A Delsarte–Yudin test of the axes through a cyclic code of length 13 and dimension 4 over GF(3) as a ground state of 1/r⁴ on ℝP²⁵

N = 81 undirected axes in ℝ²⁶ act as classical particles. Two at an angle θ have the distance r = sin θ. The energy E sums 1/r⁴ over all 3240 pairs, and E₀ is its minimum. The candidate is the axes through the sequences of length 13 over GF(3) that obey the linear recurrence with characteristic polynomial z⁴ + z³ + 1, with each symbol replaced by a vertex of an equilateral triangle centred at 0 and the whole vector normalized.

Bounds are rounded outwards (lower ones down, upper ones up). Unlike other decimals, differences from a bound (also as percentages) use its printed value.

Words that differ in w places have the inner product 1 − (3/26)w. The code is linear, and listing it gives each word's partners as 26 at w = 7, 26 at w = 9, 26 at w = 10, 2 at w = 13. For axes these inner products are squared.

With t = cos²θ, a pair has f(t) = 1/(1 − t)². The zonal polynomials of ℝP²⁵ are P₁ = (26t − 1)/25, P₂ = (280t² − 56t + 1)/225, P₃ = (2176t³ − 960t² + 90t − 1)/1305, … Decimals are calculated from unrounded values, and then rounded.
t | partners n | f | P₁ | P₂ | P₃
1/676 | 26 | 456976/455625 | −1/26 | 233/57122 | −0.00066587
4/169 | 26 | 28561/27225 | −1/65 | −107/142805 | 0.00047604
25/676 | 26 | 456976/423801 | −1/650 | −4367/1428050 | 0.00086244
1/4 | 2 | 16/9 | 11/50 | 1/50 | −1/290
So E/N = ½ Σ n f = 42.4719. The candidate's structure factors S_k = 1 + Σ n P_k are S₁ = 0, S₂ = 11502/10985, S₃ = 1.0106, so it's a 1-design. Any configuration's S_k are sums of squares, and for h = Σ c_k P_k,
2E/N = 81c₀ − h(1) + Σ n (f − h) + Σ_(k≥1) c_k S_k.
A bound needs h ≤ f and c₁, c₂, … ≥ 0.

Interpolating f at its own 1/676, 1/676, 4/169, 4/169, 25/676, 25/676, 1/4, 1/4 gives Newton coefficients 456976/455625, 2.0089, 3.10979, 4.26287, 5.56112, 6.9528, 11.2874, 17.7391, and h = 1.09316 + 2.78132 P₁ + 5.13159 P₂ + 7.94645 P₃ + 10.1005 P₄ + 9.48198 P₅ + 5.56494 P₆ + 1.48342 P₇. It proves E₀/N ≥ 22.48, and misses the candidate by (c₂S₂ + c₃S₃ + c₄S₄ + c₅S₅ + c₆S₆ + c₇S₇)/2 ≈ 20.0.

With S₁ = 0 the 80 partners have the mean t = 11/416, so Jensen's inequality suggests a tangent nearby. At t = 1/30, f = 900/841 and f′ = 54000/24389, so the tangent is h = 342900/317057 + (675000/317057) P₁. The slack f − h = (900/24389)(t − 1/30)²(89 − 60t)/(1 − t)² is nonnegative on [0, 1). Hence E₀/N ≥ (81c₀ − h(1))/2 = (81 × 342900/317057 − 2700/841)/2, and
42.195 ≤ E₀/N ≤ 42.472.

These bounds differ by 0.277, which is 22% of the 1.25 saved over random positions. Of the slack, 15.7% comes from t = 1/676, 1.5% from t = 4/169, 0.2% from t = 25/676 and 82.6% from t = 1/4. The candidate is not a ground state: numerical descent reaches a verified E/N ≤ 42.216, which is below the candidate's E/N by 0.256, or 92% of the gap. So 42.195 ≤ E₀/N ≤ 42.216.